Four particles on a line with contact forces, of masses 1, 1, 2 and ∞

In the 1D continuum (ħ = 1), four particles with masses 1, 1, 2 and ∞ have
H = p₁²/2 + p₂²/2 + p₃²/4 + δ(x₁₂) − δ(x₁₃) − 2δ(x₁₄) − δ(x₂₃) − 2δ(x₂₄) − 2δ(x₃₄).
E is the bottom of the spectrum, with particle 4 fixed, with no exchange symmetry imposed. Here xᵢⱼ = xᵢ − xⱼ.

Final and intermediate bounds are rounded outwards (lower ones down, upper ones up). Percentage gaps come from the printed bounds.

1. Pairs. If the momentum k is conjugate to a separation x, the lowest level of ak² − gδ(x) is −g²/(4a). A sum of such terms is at least the sum of their minima, and repulsions can be dropped. If each particle splits its kinetic energy equally among its attractive pairs, they get a = 1/3, 1/4, 1/3, 1/4, 1/12, and E ≥ −(2/(1/3) + 2·4/(1/4) + 4/(1/12))/4 = −21.5.

2. Local energy. The kinks of ψ = exp(−(1/6)(−3|x₁₂| + 4|x₁₃| + 12|x₁₄| + 4|x₂₃| + 12|x₂₄| + 24|x₃₄|)) cancel every δ. With the particles in a given order, ψ decays along each gap at a rate that sums the coefficients across it. Let Q = Σ (change of rate at a particle)²/(its mass). With rates in units of 1/6, Hψ/ψ = −(1/72)Q. Up to symmetry the orders are
1234: rates 13, 32, 48; Q = 13² + 19² + 16²/2 = 658
1243: rates 13, 32, 32; Q = 13² + 19² + 32²/2 = 1042
1324: rates 13, 37, 48; Q = 13² + 24²/2 + 11² = 578
1342: rates 13, 37, 13; Q = 13² + 24²/2 + 13² = 626
1423: rates 13, 37, 32; Q = 13² + 5² + 32²/2 = 706
3124: rates 32, 37, 48; Q = 32²/2 + 5² + 11² = 658
By Barta's inequality the worst order, 1243, gives E ≥ −(1/72)·1042 = −521/36 ≥ −14.48.

3. The same ψ as a trial state. An order's weight is its relative multiplicity (1 unless marked) over the product of its rates:
Σ weights = 1/19968 + 1/13312 + 1/23088 + 1/6253 + 1/15392 + 1/56832 ≤ 0.00041101,
Σ weights·Q = 658/19968 + 1042/13312 + 578/23088 + 626/6253 + 706/15392 + 658/56832 ≥ 0.29382,
so E ≤ −(1/72)·0.29382/0.00041101 ≤ −9.92.

Result: −14.48 ≤ E ≤ −9.92. Relative to the trial state's total binding, 9.92, the gaps are 117% (equal shares) and 46.0% (local energy). Orders equivalent to 1243 hold 18.3% of ψ², and those equivalent to 1342, with the largest weight, hold 38.9%.

The same argument bounds each pair of fragments. Their largest Q (0 for one without attraction) add up to one of these values, each shown for one split:
234 and 1: 16² + 28²/2 = 648
124 and 3: 9² + 15² = 306
123 and 4: 1² + 7² + 8²/2 = 82
34 and 12: 24²/2 = 288
24 and 13: 12² + 4² + 4²/2 = 168
So the break-up threshold is at least −(1/72)·648 = −9, and the cluster is bound by at least 0.92.

Second case. Four particles with masses 1, 1, 2 and ∞ have
H = p₁²/2 + p₂²/2 + p₃²/4 − 4δ(x₁₂) + δ(x₁₃) − 4δ(x₁₄) + δ(x₂₃) − 4δ(x₂₄) − 6δ(x₃₄).

1. Pairs. If each particle splits its kinetic energy equally among its attractive pairs, they get a = 1/2, 1/4, 1/4, 1/4, and E ≥ −(16/(1/2) + 2·16/(1/4) + 36/(1/4))/4 = −76.

2. Local energy. The kinks of ψ = exp(−(2/3)(3|x₁₂| − |x₁₃| + 6|x₁₄| − |x₂₃| + 6|x₂₄| + 18|x₃₄|)) cancel every δ. With rates in units of 2/3, Hψ/ψ = −(2/9)Q. Up to symmetry the orders are
1234: rates 8, 10, 30; Q = 8² + 2² + 20²/2 = 268
1243: rates 8, 10, 16; Q = 8² + 2² + 16²/2 = 196
1324: rates 8, 26, 30; Q = 8² + 18²/2 + 4² = 242
1342: rates 8, 26, 8; Q = 8² + 18²/2 + 8² = 290
1423: rates 8, 26, 16; Q = 8² + 10² + 16²/2 = 292
3124: rates 16, 26, 30; Q = 16²/2 + 10² + 4² = 244
By Barta's inequality the worst order, 1423, gives E ≥ −(2/9)·292 = −584/9 ≥ −64.89.

3. The same ψ as a trial state.
Σ weights = 1/2400 + 1/1280 + 1/6240 + 1/1664 + 1/3328 + 1/12480 = 73/31200 ≤ 0.0023398,
Σ weights·Q = 268/2400 + 196/1280 + 242/6240 + 290/1664 + 292/3328 + 244/12480 ≥ 0.58514,
so E ≤ −(2/9)·0.58514/0.0023398 ≤ −55.57.

Result: −64.89 ≤ E ≤ −55.57. Relative to the trial state's total binding, 55.57, the gaps are 36.8% (equal shares) and 16.8% (local energy). Orders equivalent to 1423 hold 12.8% of ψ², and those equivalent to 1243, with the largest weight, hold 33.4%.

The same argument bounds each pair of fragments. Their largest Q (0 for one without attraction) add up to one of these values, each shown for one split:
234 and 1: 5² + 19²/2 = 411/2
124 and 3: 9² + 9² = 162
123 and 4: 2² + 4² + 2²/2 = 22
34 and 12: 18²/2 + 3² + 3² = 180
24 and 13: 6² = 36
So the break-up threshold is at least −(2/9)·(411/2) ≥ −45.67, and the cluster is bound by at least 9.9.

Third case. Four particles with masses 1, 1, 2 and ∞ have
H = p₁²/2 + p₂²/2 + p₃²/4 − δ(x₁₃) − 3δ(x₁₄) − δ(x₂₃) − 3δ(x₂₄) − 4δ(x₃₄).

1. Pairs. If each particle splits its kinetic energy equally among its attractive pairs, they get a = 1/3, 1/4, 1/3, 1/4, 1/12, and E ≥ −(2/(1/3) + 2·9/(1/4) + 16/(1/12))/4 = −67.5.

2. Local energy. The kinks of ψ = exp(−(1/3)(2|x₁₃| + 9|x₁₄| + 2|x₂₃| + 9|x₂₄| + 24|x₃₄|)) cancel every δ. With rates in units of 1/3, Hψ/ψ = −(1/18)Q. Up to symmetry the orders are
1234: rates 11, 22, 42; Q = 11² + 11² + 20²/2 = 442
1243: rates 11, 22, 28; Q = 11² + 11² + 28²/2 = 634
1324: rates 11, 35, 42; Q = 11² + 24²/2 + 7² = 458
1342: rates 11, 35, 11; Q = 11² + 24²/2 + 11² = 530
1423: rates 11, 35, 28; Q = 11² + 7² + 28²/2 = 562
3124: rates 28, 35, 42; Q = 28²/2 + 7² + 7² = 490
By Barta's inequality the worst order, 1243, gives E ≥ −(1/18)·634 = −317/9 ≥ −35.23.

3. The same ψ as a trial state.
Σ weights = 1/10164 + 1/6776 + 1/16170 + 1/4235 + 1/10780 + 1/41160 ≤ 0.00066100,
Σ weights·Q = 442/10164 + 634/6776 + 458/16170 + 530/4235 + 562/10780 + 490/41160 ≥ 0.35456,
so E ≤ −(1/18)·0.35456/0.00066100 ≤ −29.79.

Result: −35.23 ≤ E ≤ −29.79. Relative to the trial state's total binding, 29.79, the gaps are 127% (equal shares) and 18.3% (local energy). Orders equivalent to 1243 hold 22.3% of ψ², and those equivalent to 1342, with the largest weight, hold 35.7%.

The same argument bounds each pair of fragments. Their largest Q add up to one of these values, each shown for one split:
234 and 1: 11² + 26²/2 = 459
124 and 3: 9² + 9² = 162
123 and 4: 2² + 2² + 4²/2 = 16
34 and 12: 24²/2 = 288
24 and 13: 9² + 2² + 2²/2 = 87
So the break-up threshold is at least −(1/18)·459 = −25.5, and the cluster is bound by at least 4.29.